An electron in a hard sphere with a field gradient, an electric field and a magnetic field

In atomic units and without spin, H = ½(p + A)² + 10(2z² − x² − y²) + 20z, with A = 5(−y, x, 0), in the continuum ball r < 1, with ψ = 0 at its wall. Enclose E, the lowest level with L_z = −2. Levels are counted within that sector.

Bounds are rounded outwards (lower ones and floors down, upper ones up). Gaps come from the printed numbers.

Split off U = 10(2z² − x² − y²) + 20z + 12.5(x² + y²), which is at least −10 − 20 = −30 in the ball. The rest, including 5L_z, separates, and local energies bound its first levels:
level | orbital | at least | with U = −30
1 | 3d | 6.60 | −23.40
2 | 4f | 14.41 | −15.59
3 | 5g | 23.47 | −6.53
4 | 4d | 31.35 | 1.35
5 | 6h | 33.76 | 3.76
6 | 5f | 44.25 | 14.25
7 | 7i | 45.25 | 15.25
8 | 8k | 57.94 | 27.94

Try f = r²(1 − r)Y(2, −2), where Y(ℓ, m) are normalized spherical harmonics with Condon–Shortley signs.
  (2z² − x² − y²)Y(2, −2) = r²[−(4/7)Y(2, −2) + (2√3/7)Y(4, −2)], and ⟨r²⟩ = 28/55.
  zY(2, −2) = r[(√7/7)Y(3, −2)], and ⟨r⟩ = 7/10.
  (x² + y²)Y(2, −2) = r²[(6/7)Y(2, −2) − (2√3/21)Y(4, −2)], and ⟨r²⟩ = 28/55.
With ⟨½p²⟩ = 18, E ≤ 18 − 10 − 32/11 + 60/11 ≤ 10.55, and the variance is 175.4. Temple's bound E ≥ ⟨H⟩ − variance/(ρ − ⟨H⟩) needs a floor ρ under level 2 but above ⟨H⟩, and −15.59 is too low.

To raise it, replace U by sU − 30(1 − s), so that every level rises with s. A floor ρ for one level then stays valid at larger s. There, each negative root of (H − ρ)v = μ(H − ρ)²v in a basis gives a floor ρ + 1/μ for one of the levels below (Lehmann). With 105 polynomials, and each s chosen beforehand from their Ritz values:
s | floor used | new floors, from level 1 | seconds, given the matrices
0.3 | 27.94 for level 8 | −14.00, −5.50, 3.91, 10.82, 14.42, 24.21, 26.06 | 0.005
0.55 | 24.21 for level 6 | −6.48, 2.70, 12.47, 18.57, 23.22 | 0.005
0.65 | 23.22 for level 5 | −3.53, 5.93, 15.85, 21.64 | 0.005
0.8 | 21.64 for level 4 | 0.85, 10.72, 20.88 | 0.004
1 | 20.88 for level 3 | 6.61, 17.01 | 0.004
With ρ = 17.01 as the floor for level 2, the single function f gives E ≥ 10.545 − 175.4/6.465 ≥ −17. Four orthogonal functions, each normalized, do better:
function | row of H | row of H² | coefficient
r²(1 − r)Y(2, −2) | 10.545, 7.435, 5.394, 0 | 286.572, 771.719, 203.556, 123.489 | 50
r²(1 − r)(r − 7/10)Y(2, −2) | 7.435, 40.447, 1.952, 4.688 | 771.719, 3391.107, 234.672, 571.510 | −11
r³(1 − r)Y(3, −2) | 5.394, 1.952, 22.308, 12.879 | 203.556, 234.672, 991.868, 2101.796 | −15
r³(1 − r)(r − 3/4)Y(3, −2) | 0, 4.688, 12.879, 61.333 | 123.489, 571.510, 2101.796, 8063.137 | 4
That mixture has ⟨H⟩ ≈ 19673.851/2862 ≈ 6.874, ⟨H²⟩ ≈ 149038.499/2862 ≈ 52.075 and variance 4.82, so 6.39 ≤ E ≤ 6.88.

Lehmann's lower bound is Temple's for the best mixture. Here it and Ritz's upper bound use polynomials in r, x, y and z that vanish at the wall, and Δ ≈ 10.4 is the distance to level 2.
degree | functions | Lehmann from 17.01 | Ritz | gap/Δ | seconds, given the matrices
3 | 1 | −17 | 11 | 2.7 | 0.003
4 | 3 | 5.6 | 7.3 | 0.16 | 0.003
5 | 6 | 6.45 | 6.66 | 0.020 | 0.003
6 | 10 | 6.572 | 6.618 | 0.0044 | 0.003
7 | 15 | 6.6096 | 6.6129 | 3.2e-4 | 0.003
9 | 28 | 6.612488 | 6.612508 | 1.9e-6 | 0.004
11 | 45 | 6.612506598 | 6.612506641 | 4.1e-9 | 0.004
The first floor, −15.59, is below E itself.

The best function has ⟨2z² − x² − y²⟩ ≈ −0.186 (f has −0.291), ⟨z⟩ ≈ −0.200 (f has 0) and ⟨x² + y²⟩ ≈ 0.358 (f has 0.436), and its largest weights are 0.8265 on Y(2, −2), 0.1703 on Y(3, −2), 0.0030 on Y(4, −2), 1.5e-4 on Y(5, −2) and 2.0e-5 on Y(6, −2) (uncertified).

Scaling the applied fields:
factor | steps in s | level 2's floor before | after | lower | upper
0.1 | 1 | 20.41 | 23.44 | 15.3717 | 15.3718
0.3 | 1 | 12.41 | 21.18 | 13.0153 | 13.0154
0.7 | 4 | −3.59 | 18.65 | 8.9723 | 8.9724
1 | 5 | −15.59 | 17.01 | 6.6125 | 6.6126
1.3 | 7 | −27.59 | 15.89 | 4.8141 | 4.8142